Four estimates tested against bounds for the Bose–Hubbard model on a ring of eight sites

The bonds ⟨ij⟩ are 1–2, 1–8, 2–3, 3–4, 4–5, 5–6, 6–7, 7–8. N bosons have H = −Σ t(bᵢ†bⱼ + bⱼ†bᵢ) + Σ U nᵢ(nᵢ − 1)/2. On which side of the lowest eigenvalue E₀ do the usual estimates from three moments of a state φ fall?
  (a) N = 2; t = 3; U = 2; φ is built from a configuration of lowest energy
  (b) N = 2; t = 1; U = 4; φ is built from a configuration of lowest energy
  (c) N = 2; t = 1; U = 12; φ is built from a configuration of lowest energy

Bounds are rounded outwards (lower ones down, upper ones up), while estimates and Ritz values are rounded to the nearest. Percentages come from the rounded numbers as printed.

(a) Use the symmetric wavefunction ψ of the N positions, labelled by the sites' occupations. A hop from a site with n bosons then carries a factor n. No off-diagonal element is positive, so by Perron–Frobenius some ground state is nonnegative and has every symmetry. Up to the site permutations (1 2 3 4 5 6 7 8) and (1 3)(4 8)(5 7), the amplitudes (with their weights) are ψ₁ on 20000000 (8), ψ₂ on 11000000 (16), ψ₃ on 10100000 (16), ψ₄ on 10010000 (16), ψ₅ on 10001000 (8). The weight w counts the configurations that share an amplitude, times N!/Π nᵢ!. H is symmetric for the squared norm Σ wψ², and ⟨H⟩ = Σ wψ(Hψ)/Σ wψ². On the amplitudes, H acts as
  (Hψ)₁ = 2ψ₁ − 12ψ₂
  (Hψ)₂ = −6ψ₁ − 6ψ₃
  (Hψ)₃ = −6ψ₂ − 6ψ₄
  (Hψ)₄ = −6ψ₃ − 6ψ₅
  (Hψ)₅ = −12ψ₄

φ = (0, 1, 0, 0, 0) has Hφ = (−12, 0, −6, 0, 0) and H²φ = (−24, 108, 0, 36, 0). Its means of H, H² and H³ are 0/16, 1728/16, 2304/16, so its energy is η = 0, with variance σ² = 108 and third central moment κ = 144. In the span of φ and Hφ, the Ritz values are η + y ± √(y² + σ²) with y = κ/(2σ²), here 2/3 ± √(4/9 + 108) ≈ −9.747, 11.080, and φ's squared overlap with the lower state is p = [1 + y/√(y² + σ²)]/2 ≈ 0.532.

For any positive ψ, the lowest level is a weighted average of the entry-by-entry ratios Hψ/ψ, as the overlap of ψ with that nonnegative ground state shows. So the least ratio is a lower bound (Barta), while ⟨H⟩ is an upper bound. ψ = (27, 31, 34, 36, 37) gives Hψ = (−318, −366, −402, −426, −432), with ratios of about −11.78, −11.81, −11.82, −11.83, −11.68. The least gives E₀ ≥ −71/6 ≥ −11.8334, and ⟨H⟩ = (−68688 − 181536 − 218688 − 245376 − 127872)/(5832 + 15376 + 18496 + 20736 + 10952) ≤ −11.7962.

Hence −11.8334 ≤ E₀ ≤ −11.7962, a gap of 0.32% of the trial energy's depth below the best unsymmetrized configuration (at 0). Numerically (uncertified) E₀ ≈ −11.7965, so the lower bound has over 99% of the slack.

Set against that enclosure, the estimates from φ (with the Ritz values and p unrounded) are
  Weinstein, η − σ: −10.392, above E₀
  Temple, η − σ²/(β − η) with the upper Ritz value for β: −9.747, above E₀
  Davidson, which multiplies the lower Ritz value's gain on η by 2 − p: −14.309, below E₀
  connected moments, η − σ⁴/κ: −81.000, below E₀
Temple's formula has returned the lower Ritz value, an upper bound: it needs a β that is at most the second level. Weinstein's interval η ± σ always holds some level, but here not the lowest.

(b) Now
  (Hψ)₁ = 4ψ₁ − 4ψ₂
  (Hψ)₂ = −2ψ₁ − 2ψ₃
  (Hψ)₃ = −2ψ₂ − 2ψ₄
  (Hψ)₄ = −2ψ₃ − 2ψ₅
  (Hψ)₅ = −4ψ₄

φ = (0, 1, 0, 0, 0) has Hφ = (−4, 0, −2, 0, 0) and H²φ = (−16, 12, 0, 4, 0). Its means of H, H² and H³ are 0/16, 192/16, 512/16, so η = 0, with σ² = 12 and κ = 32. The Ritz values are 4/3 ± √(16/9 + 12) ≈ −2.379, 5.045, and p ≈ 0.680.

ψ = (16, 31, 43, 51, 54) gives Hψ = (−60, −118, −164, −194, −204), with ratios of about −3.75, −3.81, −3.81, −3.80, −3.78. The least gives E₀ ≥ −164/43 ≥ −3.8140, and ⟨H⟩ = (−7680 − 58528 − 112832 − 158304 − 88128)/(2048 + 15376 + 29584 + 41616 + 23328) ≤ −3.8004.

Hence −3.8140 ≤ E₀ ≤ −3.8004, a gap of 0.36% of the trial energy's depth below the best unsymmetrized configuration (at 0). Numerically E₀ ≈ −3.8005, so the lower bound has over 99% of the slack.

Set against that enclosure, the estimates from φ (with the Ritz values and p unrounded) are
  Weinstein: −3.464, above E₀
  Temple: −2.379, above E₀
  Davidson: −3.141, above E₀
  connected moments: −4.500, below E₀

(c) Now
  (Hψ)₁ = 12ψ₁ − 4ψ₂
  (Hψ)₂ = −2ψ₁ − 2ψ₃
  (Hψ)₃ = −2ψ₂ − 2ψ₄
  (Hψ)₄ = −2ψ₃ − 2ψ₅
  (Hψ)₅ = −4ψ₄

φ = (0, 1, 0, 0, 0) has Hφ = (−4, 0, −2, 0, 0) and H²φ = (−48, 12, 0, 4, 0). Its means of H, H² and H³ are 0/16, 192/16, 1536/16, so η = 0, with σ² = 12 and κ = 96. The Ritz values are 4 ± √(16 + 12) ≈ −1.292, 9.292, and p ≈ 0.878.

ψ = (4, 15, 24, 30, 32) gives Hψ = (−12, −56, −90, −112, −120), with ratios of about −3, −3.73, −3.75, −3.73, −3.75. The least gives E₀ ≥ −15/4 = −3.75, and ⟨H⟩ = (−384 − 13440 − 34560 − 53760 − 30720)/(128 + 3600 + 9216 + 14400 + 8192) = −8304/2221 ≤ −3.7388.

Hence −3.75 ≤ E₀ ≤ −3.7388, a gap of 0.30% of the trial energy's depth below the best unsymmetrized configuration (at 0). Numerically E₀ ≈ −3.7390, so the lower bound has 98% of the slack.

Set against that enclosure, the estimates from φ (with the Ritz values and p unrounded) are
  Weinstein: −3.464, above E₀
  Temple: −1.292, above E₀
  Davidson: −1.449, above E₀
  connected moments: −1.500, above E₀